Diamagnetism and the Landau bound combined

(a) A particle in the plane has H = Π² + V, where Π = p − A and ħ = 2m = 1. The field curl A is B = 3r² + 4, and V = 3r². Enclose its lowest energy E₀ over all angular momenta.
(b) As in (a), with B = 3r² + 6.

Bounds are rounded outwards (lower ones down, upper ones up). Gaps and percentages come from the rounded numbers as printed.

(a) As [Π₁, Π₂] = iB, Π² − B is a square. By the diamagnetic inequality also Π² ≥ div W − W² for any radial field W, with div W = W′ + W/r. Mixing them in shares θ and 1 − θ gives H ≥ U = V + θB + (1 − θ)(div W − W²).

θ = 1 has U = 6r² + 4, and so E₀ ≥ 4.

θ = 0 with W = 5r/3 has
  U = 3r² + (10/3 − 25r²/9) = 2r²/9 + 10/3
  U − 10/3 = 2r²/9 ≥ 0
so E₀ ≥ 10/3 > 3.33.

θ = 3/4 with W = 9r/2 has
  U = 3r² + (3/4)(3r² + 4) + (1/4)(9 − 81r²/4) = 3r²/16 + 21/4
  U − 21/4 = 3r²/16 ≥ 0
so E₀ ≥ 21/4 = 5.25.

Upper bound. Take A azimuthal, of size 3r³/4 + 2r. Radial states see the potential 9r⁶/16 + 3r⁴ + 7r². The state ψ = e^(−ar²/2) has ⟨rⁿ⁺²⟩/⟨rⁿ⟩ = (n + 2)/(2a), and kinetic energy a. So ⟨H⟩ = a + 27/(8a³) + 6/a² + 7/a, which has a minimum near a = 3.38, and a = 7/2 gives E₀ ≤ 7/2 + 27/343 + 24/49 + 2 = 4163/686 < 6.07.

So 5.25 ≤ E₀ ≤ 6.07, a gap of 16% of ⟨Π²⟩ (5.15). Numerically (uncertified) E₀ ≈ 6.046. On the same scale the lower bounds 4.00, 3.33 and 5.25 miss it by 40%, 53% and 15%, and the upper by 0.47%.

(b) θ = 1 has U = 6r² + 6, and so E₀ ≥ 6.

θ = 0 with W = 5r/3 has
  U = 3r² + (10/3 − 25r²/9) = 2r²/9 + 10/3
  U − 10/3 = 2r²/9 ≥ 0
so E₀ ≥ 10/3 > 3.333.

θ = 9/10 with W = 15r/2 has
  U = 3r² + (9/10)(3r² + 6) + (1/10)(15 − 225r²/4) = 3r²/40 + 69/10
  U − 69/10 = 3r²/40 ≥ 0
so E₀ ≥ 69/10 = 6.9.

Upper bound. Take A azimuthal, of size 3r³/4 + 3r. Radial states see the potential 9r⁶/16 + 9r⁴/2 + 12r². The state ψ = e^(−ar²/2) has ⟨rⁿ⁺²⟩/⟨rⁿ⟩ = (n + 2)/(2a), and kinetic energy a. So ⟨H⟩ = a + 27/(8a³) + 9/a² + 12/a, which has a minimum near a = 4.12, and a = 4 gives E₀ ≤ 4 + 27/512 + 9/16 + 3 = 3899/512 < 7.616.

So 6.900 ≤ E₀ ≤ 7.616, a gap of 10% of ⟨Π²⟩ (6.87). Numerically (uncertified) E₀ ≈ 7.5994. On the same scale the lower bounds 6.000, 3.333 and 6.900 miss it by 23%, 62% and 10%, and the upper by 0.24%.